Positive operators on three qubits: is AB + BA ≥ 0?

X, Y, Z are Pauli matrices, and a string is a product of them. Show that A and B are nonnegative, and decide whether AB + BA ≥ 0, as it would be for numbers.
  (a) A = 7 − 2Z₁ − 3X₃ − 3Y₁Y₃; B = 4 + Z₁Z₂ − 3X₁Z₃
  (b) A = 6 − 3Z₁ + X₃ − 3Y₁Y₃; B = 5 − 2Z₁Z₂ − 4X₁Z₃
  (c) A = 6 + Z₁ − 2X₃ − 4Y₁Y₃; B = 5 − 4Z₁Z₂ − 3X₁Z₃
  (d) A = 10 + 4Z₁ + 4X₃ − 4Y₁Y₃; B = 4 + Z₁Z₂ − 2X₁Z₃

Bounds are rounded outwards (lower ones down, upper ones up).

(a) A sum Σ aP of mutually anticommuting strings squares to Σ a², so it is at least −√(Σ a²). Splitting the terms into such groups,
  −3X₃ − 3Y₁Y₃ ≥ −√(9 + 9) = −3√2
  −2Z₁ ≥ −2
and A ≥ 5 − 3√2 ≥ 0.75. Likewise
  Z₁Z₂ − 3X₁Z₃ ≥ −√(1 + 9) = −√10
and B ≥ 4 − √10 ≥ 0.83. If A and B commuted, that would settle it. But AB − BA = 12iY₁Z₃ − 18iX₁Y₃ − 6iX₁Z₂Y₃.

Anticommuting pairs drop out of the symmetric product: AB + BA = 56 − 4Z₂ − 16Z₁ − 6Z₁Z₂X₃ − 24X₃ + 18Z₁X₃ − 24Y₁Y₃ + 14Z₁Z₂ − 42X₁Z₃. The question is whether M = AB + BA = 56 + 2H is nonnegative, where H = −2Z₂ − 8Z₁ − 3Z₁Z₂X₃ − 12X₃ + 9Z₁X₃ − 12Y₁Y₃ + 7Z₁Z₂ − 21X₁Z₃.

Take the state (unnormalized, with Z = 1 on ↑):
  3|↑↑↑⟩ + 3|↑↑↓⟩ + 2|↓↑↑⟩ − 2|↓↑↓⟩ on sites 1, 2 and 3, with ⟨Z₁⟩ = ⟨X₃⟩ = ⟨Z₁Z₂⟩ = 5/13, ⟨Z₂⟩ = ⟨Z₁X₃⟩ = ⟨Z₁Z₂X₃⟩ = 1, ⟨X₁Z₃⟩ = ⟨Y₁Y₃⟩ = 12/13
This gives ⟨H⟩ = −2 − 8·(5/13) − 3 − 12·(5/13) + 9 − 12·(12/13) + 7·(5/13) − 21·(12/13) = −409/13 ≤ −31.4615. Then ⟨M⟩ = 56 + 2·(−409/13) = −90/13 ≤ −6.9230, so the inequality is false. M's least eigenvalue (uncertified) is about −6.937.

(b) Grouping the terms,
  −3Z₁ − 3Y₁Y₃ ≥ −√(9 + 9) = −3√2
  X₃ ≥ −1
and A ≥ 5 − 3√2 ≥ 0.75. Likewise
  −2Z₁Z₂ − 4X₁Z₃ ≥ −√(4 + 16) = −2√5
and B ≥ 5 − 2√5 ≥ 0.52. But AB − BA = 24iY₁Z₃ + 8iX₁Y₃ + 12iX₁Z₂Y₃.

Now AB + BA = 60 + 12Z₂ − 30Z₁ − 4Z₁Z₂X₃ + 10X₃ + 24Z₁X₃ − 30Y₁Y₃ − 24Z₁Z₂ − 48X₁Z₃. The question is whether M = AB + BA = 60 + 2H is nonnegative, where H = 6Z₂ − 15Z₁ − 2Z₁Z₂X₃ + 5X₃ + 12Z₁X₃ − 15Y₁Y₃ − 12Z₁Z₂ − 24X₁Z₃.

Take the state:
  7|↑↑↑⟩ − 7|↑↑↓⟩ + |↓↑↑⟩ + |↓↑↓⟩ on sites 1, 2 and 3, with ⟨Z₁⟩ = ⟨Z₁Z₂⟩ = 24/25, ⟨Z₂⟩ = 1, ⟨X₃⟩ = −24/25, ⟨X₁Z₃⟩ = 7/25, ⟨Y₁Y₃⟩ = −7/25, ⟨Z₁X₃⟩ = ⟨Z₁Z₂X₃⟩ = −1
This gives ⟨H⟩ = 6 − 15·(24/25) − 2·(−1) + 5·(−24/25) + 12·(−1) − 15·(−7/25) − 12·(24/25) − 24·(7/25) = −37.24. Then ⟨M⟩ = 60 + 2·(−37.24) = −14.48, so the inequality is false. M's least eigenvalue is about −14.483.

(c) Grouping the terms,
  −2X₃ − 4Y₁Y₃ ≥ −√(4 + 16) = −2√5
  Z₁ ≥ −1
and A ≥ 5 − 2√5 ≥ 0.52. Likewise
  −4Z₁Z₂ − 3X₁Z₃ ≥ −√(16 + 9) = −5
and B ≥ 0. But AB − BA = −6iY₁Z₃ − 12iX₁Y₃ + 32iX₁Z₂Y₃.

Now AB + BA = 60 − 8Z₂ + 10Z₁ + 16Z₁Z₂X₃ − 20X₃ + 24Z₁X₃ − 40Y₁Y₃ − 48Z₁Z₂ − 36X₁Z₃. The question is whether M = AB + BA = 60 + 2H is nonnegative, where H = −4Z₂ + 5Z₁ + 8Z₁Z₂X₃ − 10X₃ + 12Z₁X₃ − 20Y₁Y₃ − 24Z₁Z₂ − 18X₁Z₃.

Take the state:
  |↓↓↑⟩ + |↓↓↓⟩ on sites 1, 2 and 3, with ⟨Z₁⟩ = ⟨Z₂⟩ = ⟨Z₁X₃⟩ = −1, ⟨X₃⟩ = ⟨Z₁Z₂⟩ = ⟨Z₁Z₂X₃⟩ = 1, ⟨X₁Z₃⟩ = ⟨Y₁Y₃⟩ = 0
This gives ⟨H⟩ = −4·(−1) + 5·(−1) + 8 − 10 + 12·(−1) − 24 = −39. Then ⟨M⟩ = 60 + 2·(−39) = −18, so the inequality is false. M's least eigenvalue is about −18.102.

(d) Grouping the terms,
  4X₃ − 4Y₁Y₃ ≥ −√(16 + 16) = −4√2
  4Z₁ ≥ −4
and A ≥ 6 − 4√2 ≥ 0.34. Likewise
  Z₁Z₂ − 2X₁Z₃ ≥ −√(1 + 4) = −√5
and B ≥ 4 − √5 ≥ 1.76. But AB − BA = −16iY₁Z₃ + 16iX₁Y₃ − 8iX₁Z₂Y₃.

Now AB + BA = 80 + 8Z₂ + 32Z₁ + 8Z₁Z₂X₃ + 32X₃ + 16Z₁X₃ − 32Y₁Y₃ + 20Z₁Z₂ − 40X₁Z₃. The question is whether M = AB + BA = 80 + 4H is nonnegative, where H = 2Z₂ + 8Z₁ + 2Z₁Z₂X₃ + 8X₃ + 4Z₁X₃ − 8Y₁Y₃ + 5Z₁Z₂ − 10X₁Z₃.

Take the state:
  3|↑↓↑⟩ + 3|↑↓↓⟩ + 5|↓↓↑⟩ − 5|↓↓↓⟩ on sites 1, 2 and 3, with ⟨Z₁⟩ = ⟨X₃⟩ = −8/17, ⟨Z₂⟩ = ⟨Z₁Z₂X₃⟩ = −1, ⟨X₁Z₃⟩ = ⟨Y₁Y₃⟩ = 15/17, ⟨Z₁Z₂⟩ = 8/17, ⟨Z₁X₃⟩ = 1
This gives ⟨H⟩ = 2·(−1) + 8·(−8/17) + 2·(−1) + 8·(−8/17) + 4 − 8·(15/17) + 5·(8/17) − 10·(15/17) = −358/17 ≤ −21.0588. Then ⟨M⟩ = 80 + 4·(−358/17) = −72/17 ≤ −4.2352, so the inequality is false. M's least eigenvalue is about −4.380.